Li₆He¹⁹⁺ as a centred hexagon, lowest π state: a lower bound from the local energy of a combination of Slater functions

An electron moves around these fixed nuclei, with positions (x, y, z) in bohr:
  1: charge 2 at (0, 0, 0)
  2: charge 3 at (4, 0, 0)
  3: charge 3 at (2, 3.46, 0)
  4: charge 3 at (−2, 3.46, 0)
  5: charge 3 at (−4, 0, 0)
  6: charge 3 at (−2, −3.46, 0)
  7: charge 3 at (2, −3.46, 0)
E is the lowest level that is odd in z. In atomic units, without the constant repulsion between the nuclei, H = −∇²/2 + V, where V is the sum over the nuclei of −(charge)/(distance from the nucleus). The lowest such state is χ = z times a positive function, as it has no nodes beyond those that its symmetry forces. Since ∇²χ = 0, ∇²(χf) = χΔf, where Δf = ∇²f + 2∇χ·∇f/χ.
A variational calculation with many Gaussians gives E ≈ −4.786 (computed). The task is to prove a lower bound without a basis set.

Terms that are alike share a coefficient, and are written as sums:
  Σ is over all the nuclei
  Σ_A is over nucleus 1
  Σ_B is over nuclei 2, 3, 4, 5, 6 and 7
  Σ_K is over the pairs (1, 2), (1, 3), (1, 4), (1, 5), (1, 6) and (1, 7), 4.0 apart
  Σ_L is over the pairs (2, 3), (2, 7), (3, 4), (4, 5), (5, 6) and (6, 7), 4.0 apart
  Σ_T is over the triples (1, 2, 3), (1, 2, 7), (1, 3, 4), (1, 4, 5), (1, 5, 6) and (1, 6, 7)
Inside a sum, a, b and d are the electron's distances from the first, second and third nucleus. So |∇a| = 1 and Δa = 4/a, and c = ∇a·∇b is the cosine of the angle between the directions to the two nuclei. Also r² = x² + y² + z².

For a positive function P, which may have cusps but no kink across a surface, the local energy of φ = χP is
  W = Hφ/φ = V − ΔP/(2P).
For any state ψ of this symmetry, integration by parts gives ⟨ψ|H − W|ψ⟩ = ∫|∇ψ − ψ∇φ/φ|²/2 ≥ 0, so E ≥ inf W (Barta's inequality). If P is a linear combination of fixed functions, W ≥ a given bound is one linear constraint on the coefficients for each point, so the best bound comes from linear programs, and needs no integrals. Only a few constraints are active. Adding a multiple of f to P changes W at the rate ((V − W)f − Δf/2)/P. The sum of these rates, weighted by the active constraints' Lagrange multipliers, is the rate at which the best bound starts to change, so it gives the coefficient's sign. The exception is an f that outgrows P far away, as a negative coefficient would then make P negative. Limits are for ε → 0⁺. Where W diverges, the constraint is that its leading coefficient is not negative, and the rates are those of that coefficient. The rates use the printed coefficients. Multipliers and optimized values are only computed. The multipliers add up to 1, apart from those where W diverges, and negligible ones are left out. “Proved” means that P > 0 and W ≥ the bound were verified for all configurations by interval arithmetic on boxes, with 1/r as a coordinate far away, and with each pole bounded through its coefficient. Proved bounds are rounded down, and the gaps and their percentages come from the bounds and E as printed.

Far away, W tends to −k²/2 if P falls off as exp(−kr), so the bound can only approach E if k ≤ √(−2E) ≈ 3.09. Start with equal orbitals on all the nuclei, P = Σ(exp(−2.9a)). At a nucleus, W has a pole with coefficient 5.8/P minus the charge. For one nucleus of each kind:
  nucleus 1: P ≈ 1.000, coefficient 3.800
  nucleus 2: P ≈ 1.000, coefficient 2.800
No pole is negative, and E ≥ −7.5 is proved, which leaves a gap of 2.7 to the computed E. W is lowest at (2, 1.1, 0), 2.3 from nuclei 1 and 2, which is constraint (1).

Each new term comes from a scan of simple ones, with exponents and constants sized from the variational calculation. Every candidate in turn is added, with all the coefficients roughly optimized, and is set aside if that fails or makes them very large. One of the rest is picked by how close its bound comes to the computed E, with a penalty for a long formula. The other candidates shown are sampled afterwards, favouring those that gain, but leaving out any that beat it or nearly tie. Pairs of the candidates shown are tried too, though some may be skipped. A pair is kept only if it looks clearly better than those tried that include the term picked and have no tiny coefficient. The search also tries dropping a term that it added earlier. These tries are reported only when they are adopted.

Round 1. About 70 candidates are tried for a term βf, including these:
  f = Σ_A(a² exp(−2.9a)), Δf = Σ_A((10 − 23.2a + 8.41a²) exp(−2.9a)). It outgrows P far away, so β ≥ 0.
  f = Σ_L((a − b)² exp(−1.45a − 1.45b)), Δf = Σ_L((8(a − b)/a − 5.8(a − b)²/a − 8(a − b)/b − 5.8(a − b)²/b + 4(1 − c) + 4.205(1 + c)(a − b)²) exp(−1.45a − 1.45b)).
  f = Σ_L((a − b) exp(−2.9a) + (b − a) exp(−2.9b)), Δf = Σ_L((4/a − 11.6(a − b)/a − 4/b + 5.8(c − 1) + 8.41(a − b)) exp(−2.9a) + (−4/a + 4/b − 11.6(b − a)/b + 5.8(c − 1) + 8.41(b − a)) exp(−2.9b)).
  f = Σ_K(exp(−0.58a − 2.32b)), Δf = Σ_K((−2.32/a − 9.28/b + 0.3364(17 + 8c)) exp(−0.58a − 2.32b)).
  f = Σ_K(ab exp(−1.45a − 1.45b)), Δf = Σ_K((4a/b + 4b/a − 2.9a(3 + c) − 2.9b(3 + c) + 2c + 4.205ab(1 + c)) exp(−1.45a − 1.45b)). It outgrows P far away, so β ≥ 0.
  f = Σ_L(exp(−2.9a − 1.45b) + exp(−1.45a − 2.9b)), Δf = Σ_L((−11.6/a − 5.8/b + 2.1025(5 + 4c)) exp(−2.9a − 1.45b) + (−5.8/a − 11.6/b + 2.1025(5 + 4c)) exp(−1.45a − 2.9b)).
  f = Σ_L(exp(−2a − 2b)), Δf = Σ_L((−8/a − 8/b + 8 + 8c) exp(−2a − 2b)).
With all the coefficients optimized again:
  f | rate at (1) | best β | bound
  Σ_A(a² exp(−2.9a)) | 3.0 | 4.7 | −6.86
  Σ_L((a − b)² exp(−1.45a − 1.45b)) | −0.86 | −0.24 | −7.28
  Σ_L((a − b) exp(−2.9a) + (b − a) exp(−2.9b)) | 3.4 | 0.11 | −7.09
  Σ_K(exp(−0.58a − 2.32b)) | 1.3 | 4.6 | −6.57
  Σ_K(ab exp(−1.45a − 1.45b)) | 12 | 13 | −5.35
  Σ_L(exp(−2.9a − 1.45b) + exp(−1.45a − 2.9b)) | 0.047 | 18 | −7.23
  Σ_L(exp(−2a − 2b)) | 0.075 | 25 | −7.14
Keep Σ_K(ab exp(−1.45a − 1.45b)), so that P = Σ(exp(−2.9a)) + β Σ_K(ab exp(−1.45a − 1.45b)).
With β = 12.8, E ≥ −5.35 is proved, which leaves a gap of 0.56.
At the optimum, the active constraints are:
  (1) (4.1, 2.3, 0), 2.3 from nucleus 2: multiplier 0.83
  (2) (0.3, 0.6, 0), 0.67 from nucleus 1: multiplier 0.17

Round 2. About 70 candidates are tried for a term γf, including these:
  f = Σ_L(b exp(−2.9a) + a exp(−2.9b)), Δf = Σ_L((4/b − 11.6b/a + 8.41b − 5.8c) exp(−2.9a) + (4/a − 11.6a/b + 8.41a − 5.8c) exp(−2.9b)).
  f = Σ_L(ab exp(−1.45a − 1.45b)), Δf = Σ_L((4a/b + 4b/a − 2.9a(3 + c) − 2.9b(3 + c) + 2c + 4.205ab(1 + c)) exp(−1.45a − 1.45b)).
  f = Σ_K((a² − b²) exp(−4a)), Δf = Σ_K((−32a + 16b²/a + 16a² − 16b² + 16bc) exp(−4a)).
  f = Σ_K((a − b)² exp(−1.45a − 1.45b)), Δf = Σ_K((8(a − b)/a − 5.8(a − b)²/a − 8(a − b)/b − 5.8(a − b)²/b + 4(1 − c) + 4.205(1 + c)(a − b)²) exp(−1.45a − 1.45b)).
  f = Σ_A(a² exp(−2.9a)).
  f = Σ_K((b² − a²) exp(−4b)), Δf = Σ_K((16a²/b − 32b − 16a² + 16ac + 16b²) exp(−4b)).
With all the coefficients optimized again:
  f | rates at (1), (2) | weighted sum | best γ | bound
  Σ_L(b exp(−2.9a) + a exp(−2.9b)) | −1.5, −0.0097 | −1.2 | −0.040 | −5.30
  Σ_L(ab exp(−1.45a − 1.45b)) | 0.97, −0.0085 | 0.80 | 0.26 | −5.22
  Σ_K((a² − b²) exp(−4a)) | 0.00029, −28 | −4.8 | −0.0061 | −5.32
  Σ_K((a − b)² exp(−1.45a − 1.45b)) | −0.016, 0.48 | 0.068 | 9.4 | −5.23
  Σ_A(a² exp(−2.9a)) | −0.0027, −0.030 | −0.0073 | no gain (meaning under about 1% of what is left to gain)
  Σ_K((b² − a²) exp(−4b)) | 0.85, −0.00036 | 0.71 | 0.031 | −5.33
Keep Σ_L(ab exp(−1.45a − 1.45b)), so that P = Σ(exp(−2.9a)) + β Σ_K(ab exp(−1.45a − 1.45b)) + γ Σ_L(ab exp(−1.45a − 1.45b)).
With γ = 0.3 and β = 10, E ≥ −5.23 is proved, which leaves a gap of 0.44.

Round 3. So far k = 2.9. Try other values in P = Σ(exp(−ka)) + β Σ_K(ab exp(−0.5ka − 0.5kb)) + γ Σ_L(ab exp(−0.5ka − 0.5kb)), optimizing the coefficients for each:
  k = 2.2: −5.310
  k = 2.4: −5.264
  k = 2.6: −5.218
  k = 2.9: −5.220
  k = 3: −5.378
Keep k = 2.6, so that P = Σ(exp(−2.6a)) + β Σ_K(ab exp(−1.3a − 1.3b)) + γ Σ_L(ab exp(−1.3a − 1.3b)).
With γ = 0.2 and β = 3, E ≥ −5.23 is proved, which leaves a gap of 0.44.

Round 4. About 70 candidates are tried for a term δf, including these:
  f = Σ_K((a² − b²) exp(−4a)).
  f = Σ_K((a + b) exp(−1.3a − 1.3b)), Δf = Σ_K((4/a − 5.2(a + b)/a + 4/b − 5.2(a + b)/b − 5.2(1 + c) + 3.38(1 + c)(a + b)) exp(−1.3a − 1.3b)).
  f = exp(−2.6√(10 + r²)), Δf = (6.76r²/(10 + r²) + 2.6r²/((10 + r²)√(10 + r²)) − 13/√(10 + r²)) exp(−2.6√(10 + r²)).
  f = Σ_L(exp(−2a − 2b)).
  f = exp(−4√(3 + r²)), Δf = (16r²/(3 + r²) + 4r²/((3 + r²)√(3 + r²)) − 20/√(3 + r²)) exp(−4√(3 + r²)).
  f = Σ_A(exp(−2.6a)/(5 + a)), Δf = Σ_A((−10.4/(a(5 + a)) + 6.76/(5 + a) − 4/(a(5 + a)²) + 5.2/(5 + a)² + 2/(5 + a)³) exp(−2.6a)).
  f = Σ_K((a + b)² exp(−1.3a − 1.3b)), Δf = Σ_K((8(a + b)/a − 5.2(a + b)²/a + 8(a + b)/b − 5.2(a + b)²/b + 4(1 + c) − 10.4(1 + c)(a + b) + 3.38(1 + c)(a + b)²) exp(−1.3a − 1.3b)).
With all the coefficients optimized again:
  f | best δ | bound
  Σ_K((a² − b²) exp(−4a)) | no gain
  Σ_K((a + b) exp(−1.3a − 1.3b)) | 1.4 | −5.12
  exp(−2.6√(10 + r²)) | −76 | −5.20
  Σ_L(exp(−2a − 2b)) | 170 | −5.14
  exp(−4√(3 + r²)) | no gain
  Σ_A(exp(−2.6a)/(5 + a)) | −2.9 | −5.21
  Σ_K((a + b)² exp(−1.3a − 1.3b)) | 13 | −4.99
Keep Σ_K((a + b)² exp(−1.3a − 1.3b)), so that P = Σ(exp(−2.6a)) + β Σ_K(ab exp(−1.3a − 1.3b)) + γ Σ_L(ab exp(−1.3a − 1.3b)) + δ Σ_K((a + b)² exp(−1.3a − 1.3b)).
With δ = 10, γ = 0.3 and β = −9, E ≥ −5 is proved, which leaves a gap of 0.21.
At the optimum, the active constraints are:
  (1) (0, 0, 1.5), 1.5 from nucleus 1: multiplier 0.91
  (2) (2.82, 3.07, 0), 0.91 from nucleus 3: multiplier 0.06
  (3) (3.3, 1.9, 0), 2.0 from nuclei 2 and 3: multiplier 0.03

Round 5. About 70 candidates are tried for a term ηf, including these:
  f = Σ_K((a + b) exp(−1.3a − 1.3b)).
  f = Σ_A(a exp(−2.6a)), Δf = Σ_A((4/a − 15.6 + 6.76a) exp(−2.6a)).
  f = Σ_A(exp(−4a)), Δf = Σ_A((16 − 16/a) exp(−4a)).
  f = Σ_B(a² exp(−2.6a)), Δf = Σ_B((10 − 20.8a + 6.76a²) exp(−2.6a)).
  f = exp(−2.6√(10 + r²)).
  f = Σ_A(a³ exp(−2.6a)), Δf = Σ_A((18a − 26a² + 6.76a³) exp(−2.6a)). It outgrows P far away, so η ≥ 0.
With all the coefficients optimized again:
  f | rates at (1), (2), (3) | weighted sum | best η | bound
  Σ_K((a + b) exp(−1.3a − 1.3b)) | −0.0041, −0.0049, −0.0031 | −0.0041 | −9.3 | −4.958
  Σ_A(a exp(−2.6a)) | 0.012, −0.00060, −0.0012 | 0.011 | 1.8 | −4.980
  Σ_A(exp(−4a)) | −0.0086, −0.0000010, −0.0000051 | −0.0078 | −0.71 | −4.988
  Σ_B(a² exp(−2.6a)) | −0.0031, 0.068, 0.022 | 0.0019 | no gain
  exp(−2.6√(10 + r²)) | 0.000073, −0.0000074, −0.000010 | 0.000066 | 990 | −4.915
  Σ_A(a³ exp(−2.6a)) | 0.053, −0.0076, −0.0089 | 0.048 | 1.9 | −4.937
Keep exp(−2.6√(10 + r²)), so that P = Σ(exp(−2.6a)) + β Σ_K(ab exp(−1.3a − 1.3b)) + γ Σ_L(ab exp(−1.3a − 1.3b)) + δ Σ_K((a + b)² exp(−1.3a − 1.3b)) + η exp(−2.6√(10 + r²)).
With η = 1000, δ = 8, γ = 2 and β = −12.8, E ≥ −4.917 is proved, which leaves a gap of 0.13.
At the optimum, the active constraints are:
  (1) (2.72, 2.68, 0), 1.1 from nucleus 3: multiplier 0.43
  (2) (1.1, 1.8, 0), 1.9 from nucleus 3: multiplier 0.35
  (3) (0, 0, 1.4), 1.4 from nucleus 1: multiplier 0.22

Round 6. About 70 candidates are tried for a term ζf, including these:
  f = Σ_A(exp(−4a)).
  f = Σ_L(ab exp(−2a − 2b)), Δf = Σ_L((4a/b + 4b/a − 12a − 12b + 2c + 8ab − 4ac − 4bc + 8abc) exp(−2a − 2b)).
  f = Σ_T(exp(−0.87a − 0.87b − 0.87d)).
  f = Σ_L(exp(−2a − 2b)).
  f = Σ_A(a exp(−4a)), Δf = Σ_A((4/a − 24 + 16a) exp(−4a)).
With all the coefficients optimized again:
  f | rates at (1), (2), (3) | weighted sum | best ζ | bound
  Σ_A(exp(−4a)) | −0.0000044, −0.0014, −0.013 | −0.0034 | −0.69 | −4.913
  Σ_L(ab exp(−2a − 2b)) | 0.0049, −0.00027, −0.000021 | 0.0020 | 21 | −4.895
  Σ_T(exp(−0.87a − 0.87b − 0.87d)) | 0.0012, 0.0032, −0.00098 | 0.0014 | 53 | −4.858
  Σ_L(exp(−2a − 2b)) | 0.0028, −0.000090, −0.0000016 | 0.0012 | 44 | −4.897
  Σ_A(a exp(−4a)) | −0.000015, −0.0022, −0.0073 | −0.0024 | −3.3 | −4.908
Keep Σ_T(exp(−0.87a − 0.87b − 0.87d)), so that P = Σ(exp(−2.6a)) + β Σ_K(ab exp(−1.3a − 1.3b)) + γ Σ_L(ab exp(−1.3a − 1.3b)) + δ Σ_K((a + b)² exp(−1.3a − 1.3b)) + η exp(−2.6√(10 + r²)) + ζ Σ_T(exp(−0.87a − 0.87b − 0.87d)).
With ζ = 50, η = 2000, δ = 4, γ = 1.5 and β = −10, E ≥ −4.86 is proved, which leaves a gap of 0.074.

In all, P = Σ(exp(−2.6a)) − 10 Σ_K(ab exp(−1.3a − 1.3b)) + 1.5 Σ_L(ab exp(−1.3a − 1.3b)) + 4 Σ_K((a + b)² exp(−1.3a − 1.3b)) + 2000 exp(−2.6√(10 + r²)) + 50 Σ_T(exp(−0.87a − 0.87b − 0.87d))
gives E ≥ −4.86. The gap is 1.5% of the binding energy, −E.